Sharing the field among bonds: the XYZ model in a field on a triangle with a tail

Each site has a spin ½ with Pauli matrices X, Y, Z, and a string is a product of these. Enclose the lowest eigenvalue E₀ of
  (a) H = −4X₁X₂ − Y₁Y₂ − Z₁Z₂ − 5X₁X₃ − 2Y₁Y₃ − Z₁Z₃ − 5X₂X₃ − 2Y₂Y₃ − Z₂Z₃ − 4X₃X₄ − Y₃Y₄ − 4Z₁ − 4Z₂ − 4Z₃ − 8Z₄
  (b) H = −2X₁X₂ − 2Y₁Y₂ − Z₁Z₂ − 3X₁X₃ − Y₁Y₃ + Z₁Z₃ − 2X₂X₃ − Y₂Y₃ − 2X₃X₄ − 2Y₃Y₄ − Z₁ − Z₂ − 8Z₃ − 8Z₄
  (c) H = −5X₁X₂ − Y₁Y₂ − 2X₁X₃ − Y₁Y₃ − 2X₂X₃ − Y₂Y₃ − 2X₃X₄ − Y₃Y₄ + 2Z₃Z₄ − 8Z₁ − 8Z₂ − 2Z₃ − 2Z₄

Bounds are rounded outwards (lower ones down, upper ones up). Percentages come from the rounded numbers as printed.

(a) Giving each term its own lowest eigenvalue, E₀ ≥ −47. On one bond, ZZ = q = ±1 is conserved, so YY = −qXX and the second Z is q times the first. That leaves two anticommuting strings, so xXX + yYY + zZZ with fields −b and −b′ has the lowest level qz − √((x − qy)² + (b + qb′)²), listed below for q = 1 and then −1. Each site's field may be divided among its bonds so as to raise the total. Split H into the left sides of
  −4X₁X₂ − Y₁Y₂ − Z₁Z₂ − Z₁ − 2Z₂ ≥ min(−1 − √(3² + 3²), 1 − √(5² + 1²)) = −1 − 3√2
  −5X₁X₃ − 2Y₁Y₃ − Z₁Z₃ − 3Z₁ − (3/2)Z₃ ≥ min(−1 − √(3² + (9/2)²), 1 − √(7² + (3/2)²)) = −1 − 3√13/2
  −5X₂X₃ − 2Y₂Y₃ − Z₂Z₃ − 2Z₂ − 2Z₃ ≥ min(−1 − √(3² + 4²), 1 − √(7² + 0²)) = −6
  −4X₃X₄ − Y₃Y₄ − (1/2)Z₃ − 8Z₄ ≥ min(−√(3² + (17/2)²), −√(5² + (15/2)²)) = −5√13/2
So E₀ ≥ −8 − 3√2 − 4√13 ≥ −26.6649.

For an upper bound, take these blocks side by side (unnormalized, with Z = 1 on ↑):
  2|↑⟩ + |↓⟩ on site 1, with ⟨X₁⟩ = 4/5, ⟨Y₁⟩ = 0, ⟨Z₁⟩ = 3/5
  2|↑⟩ + |↓⟩ on site 2, with ⟨X₂⟩ = 4/5, ⟨Y₂⟩ = 0, ⟨Z₂⟩ = 3/5
  5|↑⟩ + 3|↓⟩ on site 3, with ⟨X₃⟩ = 15/17, ⟨Y₃⟩ = 0, ⟨Z₃⟩ = 8/17
  5|↑⟩ + |↓⟩ on site 4, with ⟨X₄⟩ = 5/13, ⟨Y₄⟩ = 0, ⟨Z₄⟩ = 12/13
A term's mean is the product of its parts' means in the blocks. This gives ⟨H⟩ = −4·(4/5)·(4/5) − (3/5)·(3/5) − 5·(4/5)·(15/17) − (3/5)·(8/17) − 5·(4/5)·(15/17) − (3/5)·(8/17) − 4·(15/17)·(5/13) − 4·(3/5) − 4·(3/5) − 4·(8/17) − 8·(12/13) ≤ −25.9679.

Hence −26.6649 ≤ E₀ ≤ −25.9679, a gap of 2.7% of the trial energy's depth below the spectrum's mean (at 0). Numerically (uncertified) E₀ ≈ −26.3148, so the lower bound has 50% of the slack.

(b) Term by term, E₀ ≥ −35. Split H into the left sides of
  −2X₁X₂ − 2Y₁Y₂ − Z₁Z₂ + (1/2)Z₁ ≥ min(−1 − √(0² + (1/2)²), 1 − √(4² + (1/2)²)) = 1 − √65/2
  −3X₁X₃ − Y₁Y₃ + Z₁Z₃ − (3/2)Z₁ − (11/2)Z₃ ≥ min(1 − √(2² + 7²), −1 − √(4² + 4²)) = −1 − 4√2
  −2X₂X₃ − Y₂Y₃ − Z₂ − 2Z₃ ≥ min(−√(1² + 3²), −√(3² + 1²)) = −√10
  −2X₃X₄ − 2Y₃Y₄ − (1/2)Z₃ − 8Z₄ ≥ min(−√(0² + (17/2)²), −√(4² + (15/2)²)) = −17/2
So E₀ ≥ −17/2 − 4√2 − √10 − √65/2 ≥ −21.3503.

For an upper bound, take these blocks side by side:
  3|↑↑↓⟩ + 6|↑↓↑⟩ + 7|↓↑↑⟩ + |↓↓↓⟩ on sites 1, 2 and 3, with ⟨Z₁⟩ = −1/19, ⟨Z₂⟩ = 21/95, ⟨X₃⟩ = ⟨Y₃⟩ = 0, ⟨Z₃⟩ = 15/19, ⟨X₁X₂⟩ = 18/19, ⟨X₁X₃⟩ = 54/95, ⟨Y₁Y₂⟩ = 78/95, ⟨Y₁Y₃⟩ = 6/19, ⟨Z₁Z₂⟩ = −15/19, ⟨Z₁Z₃⟩ = −21/95, ⟨X₂X₃⟩ = 10/19, ⟨Y₂Y₃⟩ = 22/95
  |↑⟩ on site 4, with ⟨X₄⟩ = ⟨Y₄⟩ = 0, ⟨Z₄⟩ = 1
This gives ⟨H⟩ = −2·(18/19) − 2·(78/95) + 15/19 − 3·(54/95) − 6/19 − 21/95 − 2·(10/19) − 22/95 + 1/19 − 21/95 − 8·(15/19) − 8 = −1972/95 ≤ −20.7578.

Hence −21.3503 ≤ E₀ ≤ −20.7578, a gap of 2.9% of the trial energy's depth below the spectrum's mean (at 0). Numerically E₀ ≈ −20.8693, so the lower bound has 81% of the slack.

(c) Term by term, E₀ ≥ −37. Split H into the left sides of
  −5X₁X₂ − Y₁Y₂ − 4Z₁ − 4Z₂ ≥ min(−√(4² + 8²), −√(6² + 0²)) = −4√5
  −2X₁X₃ − Y₁Y₃ − 4Z₁ − (1/2)Z₃ ≥ min(−√(1² + (9/2)²), −√(3² + (7/2)²)) = −√85/2
  −2X₂X₃ − Y₂Y₃ − 4Z₂ − (1/2)Z₃ ≥ −√85/2
  −2X₃X₄ − Y₃Y₄ + 2Z₃Z₄ − Z₃ − 2Z₄ ≥ min(2 − √(1² + 3²), −2 − √(3² + 1²)) = −2 − √10
So E₀ ≥ −2 − 4√5 − √10 − √85 ≥ −23.3261.

For an upper bound, start from the state with Z₁ = Z₂ = X₃X₄ = 1, Z₃Z₄ = −1. With c = cos θ and s = sin θ, U = exp(iθG/2) has U†PU = cP + i·sPG if P anticommutes with G. Apply U in turn for
  G = Y₁X₂, c₁ = 24/25, s₁ = −7/25
  G = X₁Y₃Z₄, c₂ = 24/25, s₂ = 7/25
  G = Y₂X₃, c₃ = 40/41, s₃ = −9/41
Only products of the fixed strings have nonzero means in the starting state, so ⟨X₁X₂⟩ = −s₁c₃ − c₁s₂s₃ = 8512/25625, ⟨Y₁Y₂⟩ = s₁c₂ = −168/625, ⟨X₁X₃⟩ = s₂ = 7/25, ⟨Y₁Y₃⟩ = ⟨Y₂Y₃⟩ = ⟨Z₃⟩ = ⟨Z₄⟩ = 0, ⟨X₂X₃⟩ = −s₁s₂c₃ − c₁s₃ = 1472/5125, ⟨X₃X₄⟩ = 1, ⟨Y₃Y₄⟩ = c₂c₃ = 192/205, ⟨Z₃Z₄⟩ = −c₂c₃ = −192/205, ⟨Z₁⟩ = c₁c₂ = 576/625, ⟨Z₂⟩ = c₁c₃ − s₁s₂s₃ = 23559/25625. This gives ⟨H⟩ = −5·(8512/25625) + 168/625 − 2·(7/25) − 2·(1472/5125) − 2 − 192/205 + 2·(−192/205) − 8·(576/625) − 8·(23559/25625) ≤ −22.0640.

Hence −23.3261 ≤ E₀ ≤ −22.0640, a gap of 5.7% of the trial energy's depth below the spectrum's mean (at 0). Numerically E₀ ≈ −22.3345, so the lower bound has 79% of the slack.